Three-index conditions on a few orbitals: the benzenium ion (C₆H₇⁺), (10e, 11o)

The model geometry is C2v, with these bond lengths in Å: C1–C2, C1–C6 1.40; C2–C3, C5–C6 1.37; C3–C4, C4–C5 1.46; C1–H1 1.08; C2–H2, C6–H7 1.08; C3–H3, C5–H6 1.08; C4–H4, C4–H5 1.10. Angles: C5–C4–C3 116°, C2–C3–C4 121°, H4–C4–C3 110°, H3–C3–C4 118°, H2–C2–C3 121°. Dihedrals: C5–C4–C3–C2 0°, C1–C2–C3–C4 0°, H4–C4–C3–C2 about 126°, H3–C3–C4–C5 180°, H2–C2–C3–C4 180°, H1–C1–C2–C3 180°. H is the Coulomb Hamiltonian of 10 electrons in the 11 natural orbitals of a ¹A₁ CASSCF/6-31G solution, with 16 inner orbitals (9 a₁, 1 b₁, 6 b₂) kept full. This finite model is defined by its integrals in double precision, and its lower bounds say nothing about the continuum.

Orbitals (C2v labels; main atomic weights):
1 (a₁): σ(C3–C4, C4–C5); C3/C5 2p 38%, C4 2p 34%
2 (a₁): σ(C1–H1); C1 2p 42%, H1 1s 40%
3 (b₂): σ(C3–C4, C4–C5); C4 2p 48%, C3/C5 2p 38%
4 (b₁): π(C–C); C2/C6 2p 51%, C1 2p 33%
5 (a₂): π(C2–C3, C5–C6); C3/C5 2p 52%, C2/C6 2p 48%
6 (b₁): nonbonding; C3/C5 2p 68%, C1 2p 23%
7 (a₂): π*(C2–C3, C5–C6); C2/C6 2p 52%, C3/C5 2p 48%
8 (b₁): π*(C1–C2, C1–C6); C2/C6 2p 48%, C1 2p 43%
9 (a₁): σ*(C3–C4, C4–C5); C3/C5 2p 30%, C4 2s 26%, C4 2p 23%
10 (a₁): σ*(C1–H1); H1 1s 57%, C1 2p 24%
11 (b₂): σ*(C3–C4, C4–C5); C4 2p 48%, C3/C5 2p 30%

The determinant Φ with occupations |22222000000⟩ lies at −230.9248 hartree. E is H's lowest singlet eigenvalue, in millihartree (mEh) from there, and −E will be called the correlation energy. On which orbitals must T1 and T2′ be imposed to mend the DQG lower bound?

Energy bounds are rounded outwards (lower ones down, upper ones up). The gaps and percentages that follow come from the printed numbers.

⟨H⟩ is linear in the one- and two-electron density matrices (the moments), so its minimum under conditions that every state obeys is a lower bound, here certified in interval arithmetic. The minimizing moments are called the optimum. With annihilators a, occupations n = a†a and their total N, ⟨B†B⟩ ≥ 0 for any linear combination B of monomials aa (D), a†a† (Q) or a†a (G). For aaa (T1) or a†aa (T2), the three-electron terms cancel in ⟨B†B + BB†⟩ ≥ 0. T2′ is ⟨B†B + CC†⟩ ≥ 0, where C is of type a†aa and B adds single annihilators to it. The moments are spin-invariant, and obey the sum rules ⟨X(N − 10)⟩ = ⟨XS_z⟩ = 0 for X = 1 or a†a.

Full CI (15,416 ¹A₁ functions) gives a state Ψ with the leading weights |22222000000⟩ 0.897, |22220200000⟩ 0.014, |22220020000⟩ 0.013, |22211110000⟩ 0.013, |22211011000⟩ 0.010, |20222000020⟩ 0.0072 and occupations 1.984, 1.981, 1.978, 1.939, 1.906, 0.067, 0.063, 0.028, 0.020, 0.018, 0.016. Ψ proves E ≤ −114.757 and is numerically exact, so a lower bound's gap to that is its own slack. DQG gives E ≥ −134.53 in 0.6 s, a gap of 19.773 mEh, or 17% of the correlation energy.

Restricted to k orbitals, T1 and T2′ are matrices with one row for each operator, or k(2k² − k + 1) spin-adapted rows. The DQG optimum, with (uncertified) occupations 1.977, 1.977, 1.970, 1.926, 1.873, 0.093, 0.079, 0.042, 0.024, 0.021, 0.020, violates them by over 10⁻⁵ on 18 of the 55 pairs, 141 of the 165 triples and 329 of the 330 quadruples of orbitals. An eigenvalue is the least value of a condition's mean square over B with coefficients of norm 1. Each line below adds the conditions on one of the most violated sets to DQG, or on all sets of a size at once, as separate matrices.
orbitals | rows | lowest eigenvalue | E ≥ | DQG gap closed
{8,11} | 14 | −0.0032 | −134.53 | 0%
{2,6} | 14 | −0.0031 | −134.50 | 0.2%
{1,2,10} | 48 | −0.0067 | −134.51 | 0.1%
{4,6,8} | 48 | −0.0060 | −134.30 | 1.2%
{5,7,10} | 48 | −0.0051 | −134.49 | 0.2%
{1,2,10,11} | 116 | −0.0083 | −134.51 | 0.1%
{4,5,6,8} | 116 | −0.0079 | −133.92 | 3.1%
{1,2,5,10} | 116 | −0.0078 | −134.48 | 0.3%
{1,2,8,10} | 116 | −0.0078 | −134.37 | 0.8%
all pairs | 770 | – | −134.43 | 0.5%
all triples | 7920 | – | −133.66 | 4.4%

Now grow the best of those quadruples, 4 [π(C–C)], 5 [π(C2–C3, C5–C6)], 6 [nonbonding] and 8 [π*(C1–C2, C1–C6)], by adding each time the orbital that exposes the lowest eigenvalue. The DQG optimum violates T1 on the set. Take B₁ = a₈↑a₅↑a₄↑ and B₂ = a₆↑a₅↑a₄↑ (braces are anticommutators).
rounded mean of | Ψ | DQG
{B₁†, B₁} = n₄↑n₅↑n₈↑ + (1−n₄↑)(1−n₅↑)(1−n₈↑) = 1 − n₄↑ − n₅↑ − n₈↑ + n₄↑n₅↑ + n₄↑n₈↑ + n₅↑n₈↑ | 0.0027 | 0.0050
{B₂†, B₂} = n₄↑n₅↑n₆↑ + (1−n₄↑)(1−n₅↑)(1−n₆↑) | 0.0015 | 0.0033
{B₁†, B₂} = [n₄↑n₅↑ − (1−n₄↑)(1−n₅↑)]a†₈↑a₆↑ = −(1 − n₄↑ − n₅↑)a†₈↑a₆↑ | −0.0007 | −0.0053
In the last column the cross term's size exceeds the Cauchy–Schwarz limit √(0.0050×0.0033) = 0.0041. For B = B₁ + B₂, ⟨B†B + BB†⟩ = 0.0050 + 0.0033 − 2×0.0053 = −0.0023, against 0.0028 in Ψ.
The DQG optimum violates T2′ on the set. Take B₁ = a†₆↓a₆↑a₅↑ and B₂ = a†₄↓a₅↑a₄↑.
rounded mean of | Ψ | DQG
{B₁†, B₁} = n₅↑n₆↑(1−n₆↓) + (1−n₅↑)(1−n₆↑)n₆↓ = n₆↓ + n₅↑n₆↑ − n₅↑n₆↓ − n₆↑n₆↓ | 0.0125 | 0.0173
{B₂†, B₂} = n₄↑(1−n₄↓)n₅↑ + (1−n₄↑)n₄↓(1−n₅↑) | 0.0052 | 0.0022
{B₁†, B₂} = −[n₅↑ + (1−n₅↑)]a†₄↓a†₆↑a₆↓a₄↑ = −a†₄↓a†₆↑a₆↓a₄↑ | 0.0056 | 0.0088
In the last column the cross term's size exceeds the Cauchy–Schwarz limit √(0.0173×0.0022) = 0.0062. For B = B₁ − 2B₂, ⟨B†B + BB†⟩ = 0.0173 + 4×0.0022 − 4×0.0088 = −0.0091, against 0.0109 in Ψ. With 116 rows on {4,5,6,8} (0.8 s), E ≥ −133.92: 3.1% of the DQG gap is closed.

Adding orbital 1, 2, 3, 7, 9, 10 or 11 would expose an eigenvalue of −0.0011, −0.0023, −0.0042, −0.015, −0.0035, −0.0017 or −0.0035, so 7 [π*(C2–C3, C5–C6)] is next. The previous optimum violates T1 on the enlarged set. Take B₁ = a₈↑a₆↑a₅↑, B₂ = a₈↑a₇↑a₄↑ and B₃ = a₇↑a₆↑a₄↑.
rounded mean of | Ψ | optimum
{B₁†, B₁} = n₅↑n₆↑n₈↑ + (1−n₅↑)(1−n₆↑)(1−n₈↑) = 1 − n₅↑ − n₆↑ − n₈↑ + n₅↑n₆↑ + n₅↑n₈↑ + n₆↑n₈↑ | 0.0205 | 0.0217
{B₂†, B₂} = n₄↑n₇↑n₈↑ + (1−n₄↑)(1−n₇↑)(1−n₈↑) | 0.0120 | 0.0079
{B₃†, B₃} = n₄↑n₆↑n₇↑ + (1−n₄↑)(1−n₆↑)(1−n₇↑) | 0.0081 | 0.0061
{B₁†, B₂} = [n₈↑ + (1−n₈↑)]a†₅↑a†₆↑a₇↑a₄↑ = a†₅↑a†₆↑a₇↑a₄↑ | −0.0115 | −0.0128
{B₁†, B₃} = [n₆↑ + (1−n₆↑)]a†₅↑a†₈↑a₇↑a₄↑ = a†₅↑a†₈↑a₇↑a₄↑ | 0.0045 | 0.0062
{B₂†, B₃} = −[n₄↑n₇↑ − (1−n₄↑)(1−n₇↑)]a†₈↑a₆↑ = (1 − n₄↑ − n₇↑)a†₈↑a₆↑ | 0.0029 | 0.0025
For B = B₁ + B₂ − B₃, the last column gives ⟨B†B + BB†⟩ = 0.0217 + 0.0079 + 0.0061 − 2×0.0128 − 2×0.0062 − 2×0.0025 = −0.0073, against 0.0028 in Ψ.
The previous optimum violates T2′ on the enlarged set. Take B₁ = a†₆↓a₇↑a₄↑ and B₂ = a†₄↓a₅↑a₄↑.
rounded mean of | Ψ | optimum
{B₁†, B₁} = n₄↑(1−n₆↓)n₇↑ + (1−n₄↑)n₆↓(1−n₇↑) = n₆↓ − n₄↑n₆↓ + n₄↑n₇↑ − n₆↓n₇↑ | 0.0225 | 0.0182
{B₂†, B₂} = n₄↑(1−n₄↓)n₅↑ + (1−n₄↑)n₄↓(1−n₅↑) | 0.0052 | 0.0042
{B₁†, B₂} = [n₄↑ + (1−n₄↑)]a†₄↓a†₇↑a₆↓a₅↑ = a†₄↓a†₇↑a₆↓a₅↑ | −0.0082 | −0.0113
In the last column the cross term's size exceeds the Cauchy–Schwarz limit √(0.0182×0.0042) = 0.0087. For B = B₁ + 2B₂, ⟨B†B + BB†⟩ = 0.0182 + 4×0.0042 − 4×0.0113 = −0.0102, against 0.0105 in Ψ. With 230 rows on {4,5,6,7,8} (0.8 s), E ≥ −129.65: 25% of the DQG gap is closed.

Adding orbital 1, 2, 3, 9, 10 or 11 would expose an eigenvalue of −0.0027, −0.0029, −0.011, −0.0039, −0.0038 or −0.0040, so 3 [σ(C3–C4, C4–C5)] is next. The previous optimum violates T1 on the enlarged set. Take B₁ = a₅↑a₄↓a₃↑, B₂ = a₇↑a₆↓a₃↑, B₃ = a₈↑a₇↑a₃↓ and B₄ = a₇↑a₆↑a₃↓, with {B₁†, B₃} = {B₁†, B₄} = 0.
rounded mean of | Ψ | optimum
{B₁†, B₁} = n₃↑n₄↓n₅↑ + (1−n₃↑)(1−n₄↓)(1−n₅↑) = 1 − n₃↑ − n₄↓ − n₅↑ + n₃↑n₄↓ + n₃↑n₅↑ + n₄↓n₅↑ | 0.9248 | 0.9257
{B₂†, B₂} = n₃↑n₆↓n₇↑ + (1−n₃↑)(1−n₆↓)(1−n₇↑) | 0.0145 | 0.0075
{B₃†, B₃} = n₃↓n₇↑n₈↑ + (1−n₃↓)(1−n₇↑)(1−n₈↑) | 0.0107 | 0.0059
{B₄†, B₄} = n₃↓n₆↑n₇↑ + (1−n₃↓)(1−n₆↑)(1−n₇↑) | 0.0103 | 0.0029
{B₁†, B₂} = [n₃↑ + (1−n₃↑)]a†₄↓a†₅↑a₇↑a₆↓ = a†₄↓a†₅↑a₇↑a₆↓ | −0.0664 | −0.0694
{B₂†, B₃} = −[n₇↑ + (1−n₇↑)]a†₃↑a†₆↓a₈↑a₃↓ = −a†₃↑a†₆↓a₈↑a₃↓ | 0.0001 | 0.0012
{B₂†, B₄} = [n₇↑ + (1−n₇↑)]a†₃↑a†₆↓a₆↑a₃↓ = a†₃↑a†₆↓a₆↑a₃↓ | 0.0006 | 0.0021
{B₃†, B₄} = −[n₃↓n₇↑ − (1−n₃↓)(1−n₇↑)]a†₈↑a₆↑ = (1 − n₃↓ − n₇↑)a†₈↑a₆↑ | −0.0010 | −0.0034
For B = B₁ + 9B₂ − 7B₃ − 11B₄, the last column gives ⟨B†B + BB†⟩ = 0.9257 + 81×0.0075 + 49×0.0059 + 121×0.0029 − 18×0.0694 − 126×0.0012 − 198×0.0021 − 154×0.0034 = −0.1666, against 2.3893 in Ψ.
The previous optimum violates T2′ on the enlarged set. Take B₁ = a†₈↓a₄↑a₃↓, B₂ = a†₆↓a₄↑a₃↓ and B₃ = a†₄↓a₆↑a₃↓.
rounded mean of | Ψ | optimum
{B₁†, B₁} = n₃↓n₄↑(1−n₈↓) + (1−n₃↓)(1−n₄↑)n₈↓ = n₈↓ + n₃↓n₄↑ − n₃↓n₈↓ − n₄↑n₈↓ | 0.9553 | 0.9589
{B₂†, B₂} = n₃↓n₄↑(1−n₆↓) + (1−n₃↓)(1−n₄↑)n₆↓ | 0.9353 | 0.9380
{B₃†, B₃} = n₃↓(1−n₄↓)n₆↑ + (1−n₃↓)n₄↓(1−n₆↑) | 0.0168 | 0.0053
{B₁†, B₂} = −[n₃↓n₄↑ − (1−n₃↓)(1−n₄↑)]a†₆↓a₈↓ = (1 − n₃↓ − n₄↑)a†₆↓a₈↓ | 0.0036 | 0.0025
{B₁†, B₃} = −[n₃↓ + (1−n₃↓)]a†₄↑a†₄↓a₈↓a₆↑ = −a†₄↑a†₄↓a₈↓a₆↑ | 0.0358 | 0.0371
{B₂†, B₃} = −[n₃↓ + (1−n₃↓)]a†₄↑a†₄↓a₆↓a₆↑ = −a†₄↑a†₄↓a₆↓a₆↑ | 0.0714 | 0.0715
For B = B₁ + 2B₂ − 21B₃, the last column gives ⟨B†B + BB†⟩ = 0.9589 + 4×0.9380 + 441×0.0053 + 4×0.0025 − 42×0.0371 − 84×0.0715 = −0.5060, against 4.6185 in Ψ. With 402 rows on {3,4,5,6,7,8} (0.9 s), E ≥ −129.22: 27% of the DQG gap is closed.

Adding orbital 1, 2, 9, 10 or 11 would expose an eigenvalue of −0.0060, −0.0031, −0.0055, −0.0052 or −0.0037, so 1 [σ(C3–C4, C4–C5)] is next. With 644 rows on {1,3,4,5,6,7,8} (1.1 s), E ≥ −127.87: 34% of the DQG gap is closed.

Adding orbital 2, 9, 10 or 11 would expose an eigenvalue of −0.0053, −0.0071, −0.0049 or −0.0047, so 9 [σ*(C3–C4, C4–C5)] is next. With 968 rows on {1,3,4,5,6,7,8,9} (1.9 s), E ≥ −126.28: 42% of the DQG gap is closed.

Adding orbital 2, 10 or 11 would expose an eigenvalue of −0.0073, −0.0065 or −0.0074, so 11 [σ*(C3–C4, C4–C5)] is next. With 1,386 rows on {1,3,4,5,6,7,8,9,11} (4.8 s), E ≥ −120.54: 71% of the DQG gap is closed.

Adding orbital 2 or 10 would expose an eigenvalue of −0.0088 or −0.0080, so 2 [σ(C1–H1)] is next. With 1,910 rows on {1,2,3,4,5,6,7,8,9,11} (10 s), E ≥ −119.00: 79% of the DQG gap is closed.

Orbital 10 [σ*(C1–H1)] comes last. With 2,552 rows on {1,2,3,4,5,6,7,8,9,10,11} (20 s), E ≥ −115.416: 97% of the DQG gap is closed, and 0.659 mEh (0.57% of the correlation energy) is left.

So 9 of the 11 orbitals, with 54% of the rows, bring 73% of what all 11 gain.